Is there a gap in a qubit chain with the move 001 ↔ 011?

Each site of an infinite chain has the states |0⟩, |1⟩, and H = Σhᵢ, where hᵢ acts on 3 consecutive sites as P₁ + P₂, with orthogonal projectors on
P₁: |001⟩ − 3|011⟩
P₂: |111⟩
Bound Δ, the infimum of the positive spectrum over all finite defects and domain walls between zero-energy states.

All bounds are rounded outwards (lower ones down, upper ones up). The percentage width comes from the printed bounds.

Up to period 3, the repeating patterns on which no term acts are 0 and 01.

Upper bounds. H maps a finite defect in such patterns only to other shapes and positions of it, and any positive level among these is at least Δ. A search of hundreds of defects for low levels gave these examples:
- …0101 1 000… and …1010 01 000… form a closed class, which stays in place. On it 10H = [[9,−3], [−3,1]]. Here there is 1 zero mode, and the next level is 1.
- …0101 111 000…, …1010 0111 000…, …1010 0011 000… and …1010 0001 000… form a closed class, which stays in place. On it 10H = [[29,−3,0,0], [−3,20,−3,0], [0,−3,10,−3], [0,0,−3,1]]. Here the lowest level is at most 0.005164, a root of 1000x⁴ − 6000x³ + 11020x² − 6060x + 31.
- …0101 11 000…, …1010 011 000… and …1010 001 000… form a closed class, which stays in place. On it 10H = [[19,−3,0], [−3,10,−3], [0,−3,1]]. Here the lowest level is (10 − 3√11)/10 ≤ 0.00501257.

On 4 sites, h₁+h₂ splits the strings on which it acts into connected classes:
0001 0011 0111: [[1,−3,0], [−3,10,−3], [0,−3,19]]/10, characteristic polynomial (x − 1)(100x² − 200x + 1), eigenvalues (10 − 3√11)/10, 1, (10 + 3√11)/10
0010 0110 (and 1 more with this spectrum): [[1,−3], [−3,9]]/10, eigenvalues 0, 1
1110: 1
1111: 2

On 5 sites, h₁+h₂+h₃ has these classes:
00001 00011 00111 01111: [[1,−3,0,0], [−3,10,−3,0], [0,−3,20,−3], [0,0,−3,29]]/10, characteristic polynomial 1000x⁴ − 6000x³ + 11020x² − 6060x + 31, eigenvalues 0.00516, 1.00, 2.00, 2.99
00010 00110 01110 (and 1 more with this spectrum): [[1,−3,0], [−3,10,−3], [0,−3,19]]/10, characteristic polynomial (x − 1)(100x² − 200x + 1), eigenvalues (10 − 3√11)/10, 1, (10 + 3√11)/10
00100 01100 (and 4 more with this spectrum): [[1,−3], [−3,9]]/10, eigenvalues 0, 1
11100 (and 1 more with this spectrum): 1
11110: 2
11111: 3

Lower bounds. Let εₘ be the least nonzero level of m consecutive terms with open ends. Terms more than 2 apart commute, so their products are ≥ 0, and ‖h‖ ≤ 1. Squaring the block and adding its translates, as Knabe did, then gives Δ ≥ (mεₘ − 2²)/(m − 2), which no length below makes positive. More flexibly, a semidefinite program makes Σᵢⱼhᵢhⱼ/(m − |i − j|) − γΣhᵢ/m + Y⊗1 − 1⊗Y ≥ 0 on the block, where Y acts on the excited states of m − 1 terms, within each class of strings that they connect. Over all translates Y cancels and only distant products are missing, so H² ≥ γH and Δ ≥ γ.
m | largest matrix | εₘ ≥ | in the class of | unknowns in Y | γ | seconds
3 | 4 | 0.00501 | 00010 | 10 | 0.00272 | 0.03
4 | 5 | 0.00501 | 000100 | 31 | 0.00501255 | 0.07
5 | 6 | 0.00501 | 0001000 | – | not run | 0.01
6 | 9 | 0.00501 | 00010000 | – | not run | 0.03
7 | 12 | 0.00501 | 000100000 | – | not run | 0.05
8 | 16 | 0.00501 | 0001000000 | – | not run | 0.09
9 | 20 | 0.00501 | 00010000000 | – | not run | 0.2

What mattered at m = 4. Each version of that inequality is limited by a worst block state (uncertified), whose products at distance 0, 1, … add up to about the best γ, in units of its energy. With Y = 0 it has 20, 30, 30, 20% of its energy on successive terms (averaged over degenerate states), whereas Y forces equal shares.
version | % of its energy in the leading parts of h | products by distance | γ
Y = 0 | P₁: 55, P₂: 45 | 1.000, −1.327, ≈0, ≈0 | none
no products beyond distance 2 | P₁: 58, P₂: 42 | 1.0000, −1.0355, 0.0401 | 0.00458
full | P₁: 55, P₂: 45 | 1.0000, −0.9950, ≈0, ≈0 | 0.00501255

So 0.00501255 ≤ Δ ≤ 0.00501257, a width of under 0.001% of the upper bound.